Sums of squares for the gap of a 5-state chain with a matrix-product ground state

On an infinite chain with the states |0⟩, |1⟩, |2⟩, |3⟩, |4⟩, Ω has amplitudes ⋯A(s₁)A(s₂)⋯, where
A(0) = [[0,1,0], [0,0,1], [1,0,0]]
A(1) = [[0,1,0], [0,0,−2], [0,0,0]]
A(2) = [[0,0,2], [3,0,0], [0,1,0]]
A(3) = [[1,0,0], [0,2,0], [0,0,1]]
A(4) = [[0,0,1], [0,0,0], [0,−2,0]]
In H = Σhᵢ, each h projects 2 adjacent sites on the kernel of their density matrix in Ω. Bound the bulk gap Δ.

All bounds are rounded outwards (lower ones down, upper ones up). The percentage width comes from the printed bounds, as does the percentage after “at least”, which is rounded down.

The entries of A(s₁)A(s₂) give the 2-site states that occur in Ω:
(1,1): 3|02⟩ + 3|12⟩ + 2|20⟩ + |33⟩ + |40⟩
(1,2): 2|03⟩ + 2|13⟩ + 2|22⟩ − 4|24⟩ + |30⟩ + |31⟩ + |42⟩ − 2|44⟩
(1,3): |00⟩ − 2|01⟩ + |10⟩ − 2|11⟩ + 2|23⟩ + 2|32⟩ + |34⟩ + |43⟩
(2,1): |00⟩ − 2|10⟩ + 3|23⟩ + 6|32⟩
(2,2): |02⟩ − 2|04⟩ − 2|12⟩ + 4|14⟩ + 3|20⟩ + 3|21⟩ + 4|33⟩
(2,3): |03⟩ − 2|13⟩ + 6|22⟩ + 3|24⟩ + 2|30⟩ − 4|31⟩
(3,1): |03⟩ + 3|22⟩ + |30⟩ − 6|42⟩
(3,2): |00⟩ + |01⟩ + 2|23⟩ + |32⟩ − 2|34⟩ − 4|43⟩
(3,3): 2|02⟩ + |04⟩ + |20⟩ − 2|21⟩ + |33⟩ − 2|40⟩ + 4|41⟩
They span 9 of 25 dimensions. Products of length 2 span all 3×3 matrices and 3 sites have exactly 9 zero-energy states. So on any longer stretch those differ only by their end indices, and Ω is the infinite chain's only one. The range of h, split into the parts P that it does not mix, is the orthogonal complement, spanned by these vectors:
P₁: |00⟩ − |01⟩ − |10⟩ − |23⟩ + |34⟩ − |43⟩; |00⟩ − |10⟩ + |23⟩ − |32⟩ − |34⟩ + |43⟩; |00⟩ + |01⟩ − |10⟩ − 2|11⟩ − |23⟩; 2|00⟩ + 2|01⟩ + |10⟩ + |43⟩; |01⟩ + |11⟩ + 2|23⟩ − |32⟩ + 2|34⟩
P₂: |02⟩ − |12⟩ − |21⟩ − |41⟩; |02⟩ − |12⟩ − |14⟩ − |20⟩ + |33⟩ + |40⟩; |04⟩ + |12⟩ + |14⟩ − |20⟩ + |21⟩ − |40⟩; |02⟩ − |04⟩ − |12⟩ + |20⟩ − 2|33⟩; |04⟩ − |14⟩ + |20⟩ + |21⟩ − 2|40⟩ − |41⟩; |02⟩ − 3|04⟩ − |14⟩ − |20⟩ − |40⟩
P₃: |03⟩ + |13⟩ − |22⟩ + |24⟩ + 2|30⟩; |03⟩ − |24⟩ − |30⟩ − |31⟩ + 2|44⟩; 2|03⟩ − |13⟩ − 2|30⟩; |03⟩ − 2|13⟩ − |22⟩ − |24⟩ + 2|30⟩ + |44⟩; |03⟩ − 2|22⟩ − |24⟩ − |30⟩ − 4|31⟩ − |42⟩ − 2|44⟩

The transfer map E(X) = ΣA(s)XA(s)ᵀ is [[1,2,5], [9,4,5], [1,5,1]] on X₁₁,X₂₂,X₃₃ and [[2,−1,6], [3,2,1], [1,0,1]] on X₁₂,X₂₃,X₃₁ (likewise transposed). From (x − 11)(x² + 5x + 16)(x³ − 5x² + 5x + 6)² = 0 its top eigenvalue is λ = 11, with left eigenvector L = diag(1, 1, 1) and right R = diag(45, 95, 52). The next in modulus is 4.00e^(±0.71πi), so the correlation length is 0.989.

One site has density matrix [[192,−9,0,0,0], [−9,303,0,0,0], [0,0,708,0,−86], [0,0,0,477,0], [0,0,−86,0,432]]/2112. A single mode Σₓe^(ikx)(Oₓ − ⟨O⟩)Ω is orthogonal to Ω, so Δ is at most its energy f/S, where f and S are the Fourier sums over all x of ⟨O₀†HOₓ⟩ and of the connected Cₓ = ⟨O₀†Oₓ⟩. Cₓ and S come from unrounded values. The 9 best distinct bounds from the |s⟩⟨t|, with k the best multiple of π/2 or π/3 for each O:
O | ⟨O⟩ | C₀, C₁, C₂ | f | k | S | Δ ≤
|2⟩⟨0| | 0 | 1/11, 0.0284, 0.0102 | 0.07496 + 0.001906 cos k | 0 | 0.1795 | 0.429
|2⟩⟨1| | 0 | 101/704, −95/3872, −95/63888 | 0.09837 − 0.02413 cos k | π | 0.1906 | 0.643
|2⟩⟨3| | 0 | 159/704, 151/2904, 0.0219 | 0.1652 − 0.01408 cos k | 0 | 0.3908 | 0.387
|2⟩⟨4| | −43/1056 | 0.203, −0.0180, −0.00222 | 0.2081 − 0.02741 cos k | 2π/3 | 0.2313 | 0.959
|3⟩⟨0| | 0 | 1/11, 113/7744, 0.00889 | 0.11367 + 0.0037463 cos k | 0 | 0.14788 | 0.794
|3⟩⟨2| | 0 | 59/176, 151/2904, 0.0219 | 0.4056 + 0.02014 cos k | 0 | 0.5001 | 0.852
|4⟩⟨0| | 0 | 1/11, −13/2904, 0.00797 | 0.09248 − 0.005116 cos k | π | 0.1143 | 0.854
|4⟩⟨3| | 0 | 159/704, 203/5808, 0.00574 | 0.2493 + 0.02316 cos k | 0 | 0.3050 | 0.894
|4⟩⟨4| | 9/44 | 315/1936, −37/1452, −0.00308 | 0.159 − 0.0152 cos k | 2π/3 | 0.203 | 0.821
Optimizing a plane wave of one tensor B that replaces the A's on 1, 2, 3 sites (36, 180, 900 parameters, 5 s) gives Δ ≤ 0.161, 0.142, 0.140 at k = 0.

Lower bounds. Let εₘ be the least nonzero level of m consecutive terms with open ends. Terms more than 1 apart commute, so their products are ≥ 0, and ‖h‖ ≤ 1. Squaring the block and adding its translates, as Knabe did, then gives Δ ≥ (mεₘ − 1)/(m − 1), which no length below makes positive. More flexibly, a semidefinite program makes Σᵢⱼhᵢhⱼ/(m − |i − j|) − γΣhᵢ/m + Y⊗1 − 1⊗Y ≥ 0 on the block, where Y acts on the excited states of m − 1 terms, within each class of strings that they connect. Over all translates Y cancels and only distant products are missing, so H² ≥ γH and Δ ≥ γ.
m | largest matrix | εₘ ≥ | unknowns in Y | γ | seconds
2 | 42 | 0.1856 | 51 | fails (≈ −0.29) | 0.04
3 | 209 | 0.1602 | 2301 | 0.101 | 6

What mattered at m = 3. Each version of that inequality is limited by a worst block state (uncertified), whose products at distance 0, 1, … add up to about the best γ, in units of its energy. With Y = 0 it has 14, 52, 34% of its energy on successive terms, whereas Y forces equal shares.
version | % of its energy in the leading parts of h | products by distance | γ
Y = 0 | P₃: 49, P₂: 34, P₁: 17 | 1.000, −1.269, 0.044 | none
no products beyond distance 1 | P₂: 41, P₃: 36, P₁: 23 | 1.000, −1.102 | none
full | P₃: 42, P₂: 38, P₁: 20 | 1.000, −0.972, 0.073 | 0.101
The best trial state puts 17, 35, 48% of its energy in P₁, P₂, P₃.

So 0.101 ≤ Δ ≤ 0.140, a width of 28% of the upper bound. The level ε₃ exceeds Δ by at least 14%. A ring of 6 sites has gap 0.138 (uncertified).